Delsarte–Yudin bounds for 74 particles on the sphere S³ with the Coulomb repulsion 1/r

N = 74 classical particles lie on the unit sphere in ℝ⁴, and r is the chord between two. The energy E sums 1/r over all 2701 pairs, and E₀ is its minimum.

Bounds are rounded outwards (lower ones down, upper ones up). Gaps come from the printed bounds, and shares of the gap are rounded so that they add up.

With t = x·y = 1 − r²/2, a pair has f(t) = 1/(2 − 2t)^(1/2). The zonal polynomials of S³ are P₁ = t, P₂ = (4t² − 1)/3, P₃ = 2t³ − t, P₄ = (16t⁴ − 12t² + 1)/5, P₅ = (16t⁵ − 16t³ + 3t)/3, P₆ = (64t⁶ − 80t⁴ + 24t² − 1)/7, … By the addition theorem, each structure factor S_k = 1 + (1/37) Σ_pairs P_k(t) is a sum of squares. For h = Σ c_k P_k,
E = 2738 c₀ − 37 h(1) + Σ_pairs (f − h) + 37 Σ_(k≥1) c_k S_k,
so E₀ ≥ 2738 c₀ − 37 h(1) if h ≤ f and c₁, c₂, … ≥ 0.

Where should h touch f? The uniform moments are ⟨t^j⟩ = 0, 1/4, 0, 1/8, 0, 5/64, 0, 7/128, 0, … If S₁ to S_m vanished, a particle's 73 partners would have Σ t^j = 74⟨t^j⟩ − 1 = −1, 35/2, −1, 33/4, −1, 153/32, −1, 195/64, −1, … up to j = m. Rule m, the Gauss or Radau quadrature for these sums, puts w partners at each root t of a polynomial. As f's derivatives are nonnegative, its Hermite interpolant there is an h ≤ f. Each has c_k ≥ 0, and proves E₀ ≥ 37 Σ w f. The last column is the rule's own 1 + Σ w P_(m+1)(t), which no real configuration can make negative. All entries are calculated from the unrounded t and w.
m | polynomial | t (w) | f(t) | lower bound | S_(m+1)
1 | 73t + 1 | −0.014 (73) | 0.7023 | 1896 | −23
2 | (t + 1)(48t − 11) | −1 (14.42), 0.229 (58.58) | 0.5000, 0.8054 | 2012 | −25
3 | 46t² + 2t − 11 | −0.511 (35.9), 0.468 (37.1) | 0.5752, 0.9692 | 2094.5 | −13
4 | (t + 1)(66t² − 18t − 11) | −1 (5.07), −0.294 (40), 0.567 (27.93) | 0.5000, 0.6216, 1.074 | 2123.9 | −13
5 | 60t³ + 6t² − 28t − 1 | −0.718 (17.56), −0.036 (35.74), 0.653 (19.7) | 0.5395, 0.6949, 1.201 | 2144.8 | −7.8
6 | (t + 1)(432t³ − 102t² − 162t + 17) | −1 (2.29), −0.560 (23.11), 0.101 (31.75), 0.694 (15.85) | 0.5000, 0.5662, 0.7459, 1.279 | 2153.00 | −7.3
7 | 352t⁴ + 80t³ − 234t² − 30t + 17 | −0.823 (9.19), −0.357 (24.61), 0.227 (26.28), 0.725 (12.93) | 0.5238, 0.6071, 0.8043, 1.348 | 2157.69 | −3.6
8 | (t + 1)(1360t⁴ − 64t³ − 816t² + 24t + 51) | −1 (1.11), −0.720 (12.76), −0.251 (23.96), 0.282 (23.33), 0.736 (11.85) | 0.5000, 0.5392, 0.6322, 0.8346, 1.376 | 2158.95 | −1.0
9 | 304t⁵ + 240t⁴ − 208t³ − 144t² + 21t + 9 | −0.932 (2.66), −0.667 (13), −0.221 (23.07), 0.293 (22.59), 0.737 (11.69) | 0.5087, 0.5477, 0.6400, 0.8408, 1.380 | 2159.101 | 6.0
At m = 10, the rule has a root outside (−1, 1). Rule 9 has S₁₁ = 4.9, S₁₂ = −4.3, S₁₃ = −0.14, S₁₄ = 1.5, S₁₅ = 0.49.

For an explicit h of degree 5, round the nodes to −0.7, −0.7, 0, 0, 0.7, 0.7 (doubled where h is tangent). Calculated unrounded and shown to 5 decimals, f's divided differences are
order 0: 0.54233, 0.54233, 0.70711, 0.70711, 1.29099, 1.29099
order 1: 0.15951, 0.2354, 0.35355, 0.83413, 2.15166
order 2: 0.10842, 0.16879, 0.68653, 1.88219
order 3: 0.08624, 0.36982, 1.70808
order 4: 0.20255, 0.9559
order 5: 0.53811
h = 0.54233 + 0.15951(t + 0.7) + 0.10842(t + 0.7)² + 0.08624(t + 0.7)²t + 0.20255(t + 0.7)²t² + 0.53811(t + 0.7)²t²(t − 0.7)
= 0.70711 + 0.35355t + 0.14384t² + 0.10614t³ + 0.57923t⁴ + 0.53811t⁵
= 0.81547 + 0.57478 P₁ + 0.43369 P₂ + 0.32213 P₃ + 0.18101 P₄ + 0.1009 P₅.
Here f − h = (t + 0.7)²t²(t − 0.7)² f⁽⁶⁾(ξ)/720 ≥ 0, h(1) = 2.42798 and E₀ ≥ 2142.

Rule 9 violates S₁₂ ≥ 0. Linear programs go further, with h ≤ f proved in interval arithmetic.
degree | k > 9 held at S_k ≈ 0 | nearest shells t (w) with w ≥ 0.01, uncertified | lower bound | next S_k ≤ −0.002 (k ≤ 28) | seconds
12 | 12 | −0.193 (20.89), 0.297 (22.17), 0.738 (11.64) | 2159.132 | S₁₃ = −3.6 | 0.08
13 | 12, 13 | −0.049 (10.2), 0.31 (20.59), 0.739 (11.54) | 2159.183 | S₁₄ = −1.7 | 0.09
14 | 12, 13, 14 | 0.053 (8.7), 0.322 (18.75), 0.739 (11.48) | 2159.209 | S₁₅ = −1.1 | 0.09
15 | 12, 13, 14, 15 | 0.144 (9.68), 0.338 (15.67), 0.739 (11.43) | 2159.226 | S₁₉ = −0.80 | 0.08
28 | 12, 13, 14, 15, 19, 23, 24 | 0.168 (10.23), 0.344 (14.53), 0.739 (11.42) | 2159.229 | – | 0.09

The best of 1000 numerical descents has, numerically, 24 kinds of site, with t from −1 to 0.793. Its verified energy gives 2159.229 ≤ E₀ ≤ 2160.022. Random positions average 2292.7, so the correlation energy (the amount that the upper bound saves) is 132.7. Relative to the correlation energy, the gap is 199% at degree 1, 112% at 2, 49% at 3, 27% at 4, 11% at 5, 5.3% at 6, 1.8% at 7, 0.81% at 8, 0.69% at 9, 0.67% at 12, 0.63% at 13, 0.61% at 14, 0.60% at 15 and 0.60% at 28.

Of the remaining gap of 0.793, Σ (f − h) supplies 31.5% (all shares are uncertified, and from unrounded values). Here the trial's pairs are assigned to the relaxed optimum's nearest shell in t, for the first 7 of 9:
r | partners, relaxed | partners, trial | share of gap
0.722 | 11.4 | 11.51 | 27.5%
1.145 | 14.5 | 14.65 | 3.1%
1.290 | 10.2 | 10.7 | 0.1%
1.543 | 11.6 | 8.97 | under 0.1%
1.640 | 11.9 | 10.41 | under 0.1%
1.682 | 0.72 | 4.54 | under 0.1%
1.816 | 1.07 | 2.81 | under 0.1%
The S_k supply 68.5%, with 15.9% from those that the next table leaves out. Forbidding P_k at degree 28 adds the last column to the relative gap. A 0 means zero within the solvers' tolerance.
k | c_k | relaxed S_k | trial S_k | share of gap | loss
1 | 0.603 | 0 | 1.1×10⁻⁷ | under 0.1% | 481%
2 | 0.495 | 0 | 0.00017 | 0.4% | 170%
7 | 0.0565 | 0 | 0.027 | 7.2% | 4.1%
8 | 0.0222 | 0 | 0.14 | 15.0% | 0.68%
9 | 0.00516 | 0 | 1.0 | 25.2% | 0.012%
10 | 0 | 7.5 | 5.3 | 0% | 0
11 | 0 | 0.25 | 0.51 | 0% | 0
12 | 0.00152 | 0 | 0.67 | 4.8% | 0.059%

No slack term can exceed the gap, so a ground state has every r ≥ 0.3 (by interval bounds on the last f − h; the trial's least is 0.644) and S₁ ≤ 0.793/(37c₁) ≤ 0.036, or |Σx| ≤ 1.7.